9 repelling beads joined by 8 springs into a tree

Classical beads a to i move in three dimensions. Each of the springs ab, bc, bi, cd, cg, ch, de, df has the energy r²/2, and each of the 36 pairs of beads adds 1/r, r being their distance. Springs can cross. Enclose the lowest energy E₀.

Bounds are rounded outwards (lower ones down, upper ones up), the best c down, and energies in other dimensions up. Unless stated otherwise, gaps come from the printed bounds, and shares of the gap are rounded so that they add up.

For any w > 0, 1/r ≥ m(w) − wr²/2 with m = (3/2)w^(1/3), and equality at w = 1/r³. Giving each pair a weight w leaves Σ m(w) plus a quadratic form in the positions, with the matrix Ω = L − L(w), where L is the springs' graph Laplacian and L(w) that of the weights. So Ω ⪰ 0 proves E₀ ≥ Σ m(w).

Equal weights. The degrees are 1, 3, 4, 3, 1, 1, 1, 1, 1, and det(λ − L) = λ(λ − 1)³(λ − 3)(λ² − 4λ + 1)(λ² − 6λ + 3). Its lowest nonzero root, 0.26795, must cover the eigenvalue 9w of L(w), so w = 0.02977 (rounded down) and E₀ ≥ 16.73.

Paths. There are 8, 12, 12, 4 pairs at graph distances D = 1, 2, 3, 4. Try w = c/D³. By Cauchy–Schwarz a pair's r² is at most D times the sum of r² along a shortest path, so it loads each spring there by c/D², shared equally among such paths. The loads, divided by c, are
bc cd: 1 + 5/4 + 8/9 + 4/16 = 3.3889
cg ch: 1 + 3/4 + 4/9 = 2.1944
ab bi de df: 1 + 2/4 + 3/9 + 2/16 = 1.9583
Loads up to 1 keep Ω ⪰ 0, so c ≈ 0.2951. The unrounded c gives m ≈ 0.9986, 0.4993, 0.3329, 0.2497 and E₀ ≥ 18.97. Testing Ω directly allows c = 0.399, for 20.98.

Free weights. E is convex in the Gram matrix of the beads, so its minimum in 8 dimensions is easy to find, and its unrounded distances give the best w, here rounded down.
pairs | D | r | w | m | r in 3D
ab bi de df | 1 | 1.249 | 0.513 | 1.2008 | 1.25
bc cd | 1 | 1.698 | 0.204 | 0.8830 | 1.70
cg ch | 1 | 1.282 | 0.474 | 1.1695 | 1.28
ac ce cf ci | 2 | 2.720 | 0.0496 | 0.5511 | 2.73
ai ef | 2 | 1.791 | 0.173 | 0.8358 | 1.77
bd | 2 | 3.124 | 0.0327 | 0.4797 | 3.12
bg bh dg dh | 2 | 2.370 | 0.0751 | 0.6329 | 2.39
gh | 2 | 1.973 | 0.13 | 0.7599 | 1.92
ad be bf di | 3 | 4.046 | 0.015 | 0.3699 | 4.04
ag ah eg eh fg fh gi hi | 3 | 3.266 | 0.0287 | 0.4593 | 3.03–3.54
ae af ei fi | 4 | 4.907 | 0.00846 | 0.3056 | 4.75–5.06
Ω has the diagonal 0.175, 1.557, 2.446, 1.557, 0.175, 0.175, 0.131, 0.131, 0.175, and exact elimination finds only the positive pivots 0.175, 0.202, 0.293, 0.464, 0.001, 0.0005, 0.0006, 0.0003. So E₀ ≥ 22.931. Weights of 14 digits (<0.01 s) give 22.942, and with the best of 150 descents in 3D,
22.942 ≤ E₀ ≤ 22.969.

Relative to the upper bound, the gap is 27% with equal weights, 17% with paths, 8.7% with the best c and 0.12% with free weights. The relaxed optimum spans 5 dimensions (numerically), with Σx² = 27.4, 4.66, 1.95, 1.60, 1.60 along its principal axes. The trial has Σx² = 27.4, 5.01, 4.95. Of the gap, from unrounded values, 0.3% is the quadratic form Ω, and the tangents lose 99.7%, led by the rows of ag (89.9%), ae (5.1%) and gh (2.6%). The best energies found in 1D (26.121) and in 2D (23.126) obey the same bound.